Lehmann's bounds on two ¹A₁ levels of two electrons on five charges 5/4 (centred tetrahedron, R = 1.5 bohr)

Two electrons move in the continuum around fixed point charges: X(2), X(3), X(4) and X(5) form a regular tetrahedron, at a distance R from X(1) at its centre, where R = 1.5. In atomic units Ĥ = h₁ + h₂ + 1/r₁₂, with h = −∇²/2 − (5/4)/r_X(1) − (5/4)/r_X(2) − (5/4)/r_X(3) − (5/4)/r_X(4) − (5/4)/r_X(5). Energies omit the Coulomb energy among the centres, 4·(25/16)/1.5 + 6·(25/16)/2.4495 ≈ 7.994. The point group is Td, with X(1) at (0, 0, 0) and X(2) at (0.87, 0.87, 0.87) and the others placed by symmetry. In the sector ¹A₁ (totally symmetric), the levels are E₀ ≤ E₁ ≤ …, with each multiplet counted once. Enclose the lowest few together.

Energy bounds are rounded outwards (lower ones and ρ down, upper ones up), and certified gaps are rounded up. The height above E₀ and its percentage come from the printed bounds.

The states of h below −1 are counted by the eigenvalues above 1 of its Birman–Schwinger kernel. Expanding that in 1425 Sturmians, with a bound on the rest, shows that eigenvalue number 27 is at most 0.954, so there are only 26: 4×a₁ + 5×t₂ + 2×e + t₁. Gaussian orbitals |i⟩ approximate those, and 2×t₂ + 2×a₁ + e more, marked °, allow for correlation. Bounds on their residuals prove h ≥ Σ eᵢ|i⟩⟨i| − 1(1 − P), where P projects on all 36. These are the main ones used below, with their radius about the centre of charge, their mean inverse distance from each kind of centre (which shows where they sit) and their e:

orbital | √⟨r²⟩ | ⟨1/r_X(1)⟩ | ⟨1/r_X(2)⟩ | e
1a₁ | 1.10 | 1.41 | 0.68 | −4.056
1t₂ | 1.67 | 0.72 | 0.70 | −2.950
2a₁ | 2.00 | 0.99 | 0.58 | −2.322
2t₂ | 2.13 | 0.56 | 0.53 | −1.948
3a₁ | 3.1 | 0.44 | 0.44 | −1.423
4a₁ | 3.5 | 0.44 | 0.35 | −1.219
5a₁° | 2.8 | 0.64 | 0.69 | −0.739

Without repulsion a configuration has its bare energy, the sum of its e. A state with an electron outside P is only known to lie above −4.056 − 1 = −5.056, a ceiling on every bound from these orbitals. Bazley's projection restores part of the repulsion: by Cauchy–Schwarz, 1/r₁₂ is at least the operator that is (Q r₁₂ Q)⁻¹ on a set Q of configurations and 0 elsewhere, so that replacement lowers every level.

Alone in Q, a configuration is lifted by 1/⟨r₁₂⟩, which is less than its true ⟨1/r₁₂⟩, while the others stay at their bare energies. The lowest few are:

sector | configuration | bare | ⟨r₁₂⟩ | bare + 1/⟨r₁₂⟩ | ⟨1/r₁₂⟩
¹A₁ | (1a₁)² | −4.056 − 4.056 = −8.112 | 1.424 | −7.41 | 0.922
¹A₁ | 1a₁ 2a₁ | −4.056 − 2.322 = −6.378 | 2.022 | −5.88 | 0.774
¹A₁ | (1t₂)² | −2.950 − 2.950 = −5.900 | 1.846 | −5.36 | 0.819
¹A₁ | 1a₁ 3a₁ | −4.056 − 1.423 = −5.479 | 3.073 | −5.15 | 0.418
¹A₁ | 1a₁ 4a₁ | −4.056 − 1.219 = −5.275 | 3.440 | −4.98 | 0.390
¹A₁ | 1t₂ 2t₂ | −2.950 − 1.948 = −4.898 | 2.285 | −4.46 | 0.621
¹A₁ | 1a₁ 5a₁° | −4.056 − 0.739 = −4.795 | 2.684 | −4.42 | 0.543

That projection supplies a ρ ≤ Eₙ. Take the lowest n Ritz functions ψ of K correlated Gaussians, with upper bounds λ and residuals r = (Ĥ − λ)ψ. If their matrix of (Ĥ − x)(Ĥ − ρ) has k negative eigenvalues, then at least k levels lie between x and ρ, so Eₙ₋ₖ > x. That is Lehmann's bound. Even with half its kinetic energy, h is certified to stay above −5.1. So with T the electrons' kinetic energy and any s > 0, Ĥ + c ≥ (T + s)/2 for c = 10.2 + s/2. Dividing the product by Ĥ + c gives a weighted bound, in which (ρ + c)μ takes the place of ‖r‖² when x is near λ, for a certified μ ≥ 2⟨r|(T + s)⁻¹|r⟩. For comparison, "one by one" estimates the gap from applying that to single functions from the top down, each taking as its ρ the better of the result for the level above and Bazley's bound on it.

¹A₁ has 6·7/2 (a₁⊗a₁) + 7·8/2 (t₂⊗t₂) + 3·4/2 (e⊗e) + 1·2/2 (t₁⊗t₁) = 56 configurations. With Q made from the lowest orbitals:

orbitals | size of Q | E₀ ≥ | E₁ ≥ | E₂ ≥
1 | 1 | −7.410 | −6.378 | −5.900
4 | 2 | −7.385 | −6.378 | −5.479
5 | 4 | −7.350 | −5.813 | −5.479
8 | 6 | −7.348 | −5.813 | −5.479
13 | 10 | −7.342 | −5.806 | −5.479
18 | 18 | −7.337 | −5.785 | −5.254
26 | 29 | −7.336 | −5.785 | −5.247
30 | 40 | −7.323 | −5.761 | −5.239
36 | 56 | −7.311 | −5.734 | −5.226

Take n = 2, ρ = −5.226, s = 2 and c = 11.2. In brackets is each Ritz value's gap to its weighted lower bound, with both rounded outwards:

K | λ₀ | λ₁ | seconds
2 | −7.102 (1.366) | −5.499 (2.369) | 0.4
4 | −7.227 (0.326) | −5.605 (1.693) | 1
8 | −7.263 (0.125) | −5.669 (0.595) | 2.3
16 | −7.278 (0.031) | −5.688 (0.148) | 6.8
32 | −7.2822 (0.0052) | −5.692 (0.031) | 20
64 | −7.28283 (0.00052) | −5.6937 (0.0030) | 70

At K = 64, the certified gaps compare with the estimates from the matrix's diagonal alone:

level | ‖r‖²/(ρ − λ) | unweighted gap | μ(ρ + c)/(ρ − λ) | weighted gap | one by one
E₀ | 0.176/2.05683 ≈ 0.086 | 0.086 | 0.000175·5.974/2.05683 ≈ 0.00051 | 0.00052 | 0.00061
E₁ | 0.169/0.4677 ≈ 0.36 | 0.37 | 0.000227·5.974/0.4677 ≈ 0.0029 | 0.0030 | 0.0029

level | leading configurations (uncertified) | best enclosure | height above E₀
E₀ | (1a₁)² 96% | [−7.28335, −7.28283] | —
E₁ | 1a₁ 2a₁ 86% | [−5.6967, −5.6937] | [1.58613, 1.58965] (±0.11%)